Replacing the long-range repulsion in an eight-dot piece of the triangular lattice by a short-range lower bound

The dots, with one orbital each, lie on a triangular grid:

   1   2
 3   4   5   6
       7   8

The 13 nearest-neighbour bonds are 1–2, 3–4–5–6, 7–8, 1–3, 1–4, 2–4, 2–5, 4–7, 5–7, 5–8 and 6–8. The Hamiltonian is H = −t Σ hᵢⱼ + U Σ nᵢ↑nᵢ↓ + Σ Vᵢⱼnᵢnⱼ, where hᵢⱼ = Σσ (c†ᵢσ cⱼσ + h.c.) hops along a bond. Here t = 1 and U = 4, so energies are in units of t. The last sum has each pair of dots once. At r spacings apart, Vᵢⱼ is 1/r rounded to 0.01.

E₀ is the lowest energy of this finite extended Hubbard model with nine electrons. How much of the repulsion can a short-range model keep, while staying below it as an operator?

Bounds are rounded outwards (lower ones down, upper ones up), and the uniform repulsion W is rounded down. Errors come from the printed numbers.

Up to one-body terms the repulsion is ½Σᵢⱼ Vᵢⱼnᵢnⱼ, with Vᵢᵢ = U. Its rows for inequivalent dots are:
dot 1: 4.00, 1.00, 1.00, 1.00, 0.58, 0.38, 0.50, 0.38
dot 2: 1.00, 4.00, 0.58, 1.00, 1.00, 0.58, 0.58, 0.50
dot 3: 1.00, 0.58, 4.00, 1.00, 0.50, 0.33, 0.58, 0.38
dot 4: 1.00, 1.00, 1.00, 4.00, 1.00, 0.50, 1.00, 0.58

Put xᵢ = nᵢ − ρᵢ, with ρ = (1.14, 1.16, 1.44, 0.76, 0.76, 1.44, 1.16, 1.14) rounded from the symmetry-averaged density of H's numerical ground state, so that Σxᵢ = 0; all eigenvalues below are on such neutral vectors. If V − W is positive semidefinite on them, dropping ½x·(V − W)x can only lower the energy. This is Onsager's argument, and it leaves the repulsion W and a one-body potential. The simpler model's ground state, tried in the full H, also gives an upper bound. A uniform on-site W can be as large as V's least eigenvalue, 2.690, whose charge pattern is (0.31, −0.21, 0.10, −0.59, 0.59, −0.10, 0.21, −0.31). With W = 2.68, the dropped term's mean in H's numerical ground state is spread over V's eigenvectors as follows.

eigenvalue v | ⟨x²⟩ along it | ½(v − 2.68)⟨x²⟩
2.690 | 0.4795 | 0.002
2.717 | 0.4682 | 0.009
2.806 | 0.4120 | 0.026
3.008 | 0.3586 | 0.059
3.432 | 0.3428 | 0.129
3.584 | 0.3222 | 0.146
4.630 | 0.1600 | 0.156

A small semidefinite program then chooses, for each of two ranges, a W that is positive semidefinite on neutral vectors and makes that mean nearly least, and V − W ⪰ 0 is checked exactly after rounding. The table has one entry of each symmetry class where some W isn't 0.

dot or pair | V | W on-site | W up to one bond
1 | 4.00 | 2.72 | 3.47
2 | 4.00 | 2.66 | 2.91
3 | 4.00 | 2.93 | 3.66
4 | 4.00 | 2.65 | 3.31
1–2 | 1.00 | 0 | 0.24
1–3 | 1.00 | 0 | 0.62
1–4 | 1.00 | 0 | 0.46
2–4 | 1.00 | 0 | 0.29
2–5 | 1.00 | 0 | 0.21
3–4 | 1.00 | 0 | 0.50
4–5 | 1.00 | 0 | 0.33

Each interacting model's energy is certified by Cholesky factorization in every spin sector, in about 2.0 s. The best determinant found gives 22.099, which is 0.640 above the last row's upper bound. Errors are measured from that bound, as shares of this correlation energy.

W | largest eigenvalue of V − W | dropped term's mean in H's state | Σ⟨nᵢ↑nᵢ↓⟩ in the simpler model | E₀ ≥ | E₀ ≤ | lower bound's error
none (Hartree) | 4.63 | 3.934 | 2.52 | 16.597 | 22.839 | 760%
uniform on-site | 1.95 | 0.527 | 2.12 | 20.902 | 21.492 | 87%
on-site | 1.85 | 0.459 | 2.11 | 20.973 | 21.488 | 76%
up to one bond | 0.66 | 0.102 | 2.08 | 21.353 | 21.462 | 17%
all of V | 0.00 | 0.000 | 2.06 | 21.458 | 21.459 | –

Cutting V off in the fluctuations x, while keeping the one-body potential, isn't safe. Taking U alone or U and the bonds' Vᵢⱼ as W leaves least eigenvalues of −1.31 and −1.36 in V − W, and gives energies of about 22.544 and 21.569, both above E₀.